The one-dimensional soft-Coulomb model of [H–He–H–H]²⁺

Three electrons on a continuous line repel by w(r) = 1/√(r² + 1), in atomic units. Fixed nuclei of charges 1, 2, 1 and 1 at x = −4.25, −1.25, 1.25 and 4.25 attract each with v(x) = −1/√((x + 4.25)² + 1) − 2/√((x + 1.25)² + 1) − 1/√((x − 1.25)² + 1) − 1/√((x − 4.25)² + 1). E is the lowest doublet. Nuclear repulsion is not included.

Bounds, including those on v and orbital energies, are rounded outwards (lower ones down, upper ones up). Gaps come from the printed numbers.

Cutting the line at ±11 with Neumann conditions can only lower E, and v ≥ −0.498 outside. With one, two or three electrons out there, their repulsion dropped and the rest bounded as below, the energy is at least −4.176 − 0.498 = −4.674, −2.419 − 2 × 0.498 = −3.415 or −3 × 0.498 = −1.494. So a lower bound for |x| < 11 holds on the whole line, up to −4.674.

At the nuclei, v(−4.25) = −1 − 2/√10 − 1/√31.25 − 1/√73.25 = −1.928, v(−1.25) = −1/√10 − 2 − 1/√7.25 − 1/√31.25 = −2.867, v(1.25) = −1/√31.25 − 2/√7.25 − 1 − 1/√10 = −2.238 and v(4.25) = −1/√73.25 − 2/√31.25 − 1/√10 − 1 = −1.791. Inside the cuts, orbitals 1 to 4 have energies of at least −2.419, −1.932, −1.666, −1.468. Dropping w gives E ≥ −2 × 2.419 − 1.932 = −6.770.

A preliminary trial state gives E ≤ −5.35. Bazley's inequality w ≥ P[P(w + c)⁻¹P]⁻¹P − c holds for any projection P and shift c > 0. If P keeps the orbital products with energy under the cutoff −5.35 + 3c, all others stay at or above −5.35, and a finite matrix gives the bound. Projected singly, the pairs in the orbitals (1,1,2), even or odd under exchange, would trade means for harmonic means:
pair | number | ⟨w⟩ | 1/⟨1/(w + 0.05)⟩ − 0.05
(1,1) even | 1 | 0.719 | 0.642
(1,2) odd | 1.5 | 0.502 − 0.091 ≈ 0.411 | 0.362
(1,2) even | 0.5 | 0.502 + 0.091 ≈ 0.593 | 0.491
First order is about −6.770 + 0.719 + 1.5 × 0.411 + 0.5 × 0.593 ≈ −5.138. The cutoff −5.2 keeps 27 doublets and gives −5.372. The best trial state's main configurations in the first eight orbitals have these uncertified weights.
orbitals | energy | in that matrix's lowest state | in the best trial state
(1,1,2) | −2 × 2.419 − 1.932 = −6.770 | 0.5635 | 0.5478
(1,1,4) | −2 × 2.419 − 1.468 = −6.306 | 0.2267 | 0.2328
(1,1,3) | −2 × 2.419 − 1.666 = −6.504 | 0.1170 | 0.1089
(1,2,3) | −2.419 − 1.932 − 1.666 = −6.017 | 0.0662 | 0.0759
(1,3,4) | −2.419 − 1.666 − 1.468 = −5.553 | 0.0095 | 0.0132
(1,3,3) | −2.419 − 2 × 1.666 = −5.751 | 0.0036 | 0.0039
(2,2,4) | −2 × 1.932 − 1.468 = −5.332 | 0.0025 | 0.0036
all others | – | 0.0110 | 0.0139

Rayleigh–Ritz with walls at ±11 gives upper bounds, and gaps are relative to w's effect, 1.41.
c | cutoff | Neumann states | lower | upper | gap | time
0.05 | −5.2 | 27 | −5.372 | −5.349 | 1.6% | 40 ms
0.3 | −4.45 | 77 | −5.3600 | −5.3535 | 0.46% | 20 ms
0.7 | −3.25 | 268 | −5.3568 | −5.3551 | 0.12% | 90 ms
1.5 | −0.85 | 1167 | −5.35575 | −5.35550 | 0.018% | 0.81 s
So −5.35575 ≤ E ≤ −5.35550. Removing electrons in turn (the least spin is lowest, by Lieb–Mattis) leaves [H–He–H–H]³⁺ in [−4.17567, −4.17566], costing 1.17983 to 1.18009, then [H–He–H–H]⁴⁺ in [−2.41867, −2.41866], costing 1.75699 to 1.75701.

Moving the four nuclei gives:
spacings | nuclear repulsion | that plus E
2, 1.5, 2 | 2w(1.5) + 3w(2) + 3w(3.5) + w(5.5) = 3.4541 | [−2.9337, −2.9326]
2.5, 2, 2.5 | 2w(2) + 3w(2.5) + 3w(4.5) + w(7) = 2.8008 | [−3.01116, −3.01036]
3, 2.5, 3 | 2w(2.5) + 3w(3) + 3w(5.5) + w(8.5) = 2.344962 | [−3.01079, −3.01053]
3.5, 3, 3.5 | 2w(3) + 3w(3.5) + 3w(6.5) + w(10) = 2.0123 | [−2.9851, −2.9834]
4.5, 4, 4.5 | 2w(4) + 3w(4.5) + 3w(8.5) + w(13) = 1.5631 | [−2.9257, −2.9238]
So along this path the total has a local minimum between (2, 1.5, 2) and (3.5, 3, 3.5).